Order of two Bloch levels at H in a body-centred cubic lattice with space group Im3̄m

A particle in the infinite continuum has H = −∇² + V, with

V = −0.6 C₁
C₁ = cos(x + y) + cos(x − y) + cyclic

Lengths are in units of a/2π and energies of (2πħ/a)²/2m, for a cube of side a. Reciprocal vectors G = (h, j, l) have integer entries with h + j + l even, and |G|² = h² + j² + l².

At Bloch vector k = (1, 0, 0), sector A is even under (x, y, z) → (x, −y, z) and (x, z, y), and odd under (−x, y, z). Sector B is even under (−y, −x, z), (−x, y, z) and (x, −z, −y). Bound their lowest levels, E_A and E_B, and Δ = E_B − E_A. “+ cyclic” adds the two images, under x → y → z → x, of all the terms before it in its sum.

Bounds are rounded outwards (lower ones down, upper ones up). Percentages, and bounds on Δ for this V, come from the printed numbers.

Term by term, V ≥ v = −(0.6×6) = −3.6.

Sector A has symmetrized waves of kinetic energy 1, 3, 5, …, of which six are needed.

function | kinetic energy t | mean square
f₁ = sin x | 1 | 1/2
f₂ = sin x cos y cos z | 3 | 1/8
f₃ = sin 2x cos y + sin 2x cos z | 5 | 1/2
f₄ = sin x cos 2y + sin x cos 2z | 5 | 1/2
f₅ = sin 2x cos 2y cos z + sin 2x cos y cos 2z | 9 | 1/4
f₆ = sin x cos 2y cos 2z | 9 | 1/8

C₁f₁ = 2 f₂ + f₃
Vf₁ = −1.2 f₂ − 0.6 f₃
C₁f₂ = (1/2) f₁ + (1/2) f₃ + (1/2) f₄ + (1/2) f₅ + (1/2) f₆
Vf₂ = −0.3 f₁ − 0.3 f₃ − 0.3 f₄ − 0.3 f₅ − 0.3 f₆

So f₁ has energy θ = 1, and squared couplings (after normalization) w₂ = 1.2²/4 = 0.36 and w₃ = 0.6² = 0.36. Orthogonal to f₁ and f₂, H ≥ t + v ≥ 5 − 3.6 = 1.4. So E = 0.26 is a lower bound if the Schur complement of H − E on f₁ and f₂ is nonnegative. Each other function lowers that by at most the product of its couplings over t + v − E, which leaves 1/2 × [[a, b], [b, c]], with
a = 0.74 − 0.36/1.14 ≥ 0.424
c = 0.685 − 0.18/1.14 − 0.0675/5.14 ≥ 0.513
|b| = |−0.3 − 0.18/1.14| ≤ 0.458
As a > 0 and ac ≥ b², E_A ≥ 0.26. From above, f₁ + u f₂ has energy (1 − 0.6 u + 0.75 u²)/(1 + 0.25 u²), and u = 0.55 gives E_A ≤ 0.84.

Sector B starts at t = 1, 3, 5, …, of which four are needed.

function | t | mean square
g₁ = cos x + cos y + cos z | 1 | 3/2
g₂ = cos x cos y cos z | 3 | 1/8
g₃ = cos 2x cos y + cos 2x cos z + cyclic | 5 | 3/2
g₄ = cos 2x cos 2y cos z + cyclic | 9 | 3/8

C₁g₁ = 2 g₁ + 6 g₂ + g₃
Vg₁ = −1.2 g₁ − 3.6 g₂ − 0.6 g₃
C₁g₂ = (1/2) g₁ + (1/2) g₃ + (1/2) g₄
Vg₂ = −0.3 g₁ − 0.3 g₃ − 0.3 g₄

Here θ = 1 − 1.2 = −0.2, and w₂ = 3.6²/12 = 1.08 and w₃ = 0.6² = 0.36. Keeping g₁ and g₂, with E = −0.88 below 5 − 3.6:
a = 0.68 − 0.36/2.28 ≥ 0.522
c = 97/300 − 0.09/2.28 − 0.0225/6.28 ≥ 0.28
|b| = |−0.3 − 0.18/2.28| ≤ 0.379
As a > 0 and ac ≥ b², E_B ≥ −0.88. From above, g₁ + u g₂ has energy (−0.2 − 0.6 u + 0.25 u²)/(1 + (1/12) u²), and u = 1 gives E_B ≤ −0.50.

So far −1.72 ≤ Δ ≤ −0.76, which already puts B lower. Now let P project on a sector's n functions of least kinetic energy, listed above or not. Ritz's upper bound ignores the rest. Schur's lower bound keeps the couplings to them, but lowers V to −3.6 among them. Aronszajn's lowers W = V + 3.6 ≥ 0 to WP(PWP)⁻¹PW, and also bounds the second level, which Temple's inequality needs.

sector | n | Ritz (upper) | Schur | Aronszajn | Temple | (upper − best lower)/splitting | time
A | 1 | 1.00 | −0.82 | −0.72 | no bound | 128% | 4 ms
A | 4 | 0.671 | 0.649 | 0.651 | 0.621 | 1.5% | 5 ms
A | 9 | 0.6581 | 0.6569 | 0.6569 | 0.6534 | 0.089% | 3 ms
A | 20 | 0.65719790 | 0.65719724 | 0.65719726 | 0.65719137 | 4.8×10⁻⁵% | 6 ms
B | 1 | −0.20 | −1.52 | −1.24 | −2.20 | 78% | 4 ms
B | 3 | −0.672 | −0.690 | −0.688 | −0.704 | 1.2% | 4 ms
B | 7 | −0.684664 | −0.684740 | −0.684736 | −0.684983 | 0.0054% | 5 ms
B | 17 | −0.68472884 | −0.68472886 | −0.68472886 | −0.68472890 | 1.5×10⁻⁶% | 6 ms

Hence −1.34192676 ≤ Δ ≤ −1.34192610, and B is lower. Among all the levels at this k (uncertified), E_A is shared by bands 2 to 4 and E_B is band 1.

First-order perturbation theory gives Δ = −1.2. Second order gives 1 − 0.36/2 − 0.36/4 ≈ 0.730 for A, which is provably too high, by about 5.4% of |Δ|. For B it gives −0.2 − 1.08/2 − 0.36/4 ≈ −0.830, which is provably too low, by about 11% of |Δ|.

With λV in place of V, the two unrounded second-order sums predict Δ ≈ −1.2 λ − 0.36 λ².

λ | predicted | certified Δ
−1 | 0.840 | [0.688, 0.689]
0.25 | −0.323 | [−0.319, −0.318]
0.5 | −0.690 | [−0.662, −0.661]
1 | −1.56 | [−1.35, −1.34]
2 | −3.84 | [−2.44, −2.43]
4 | −10.6 | [−3.82, −3.81]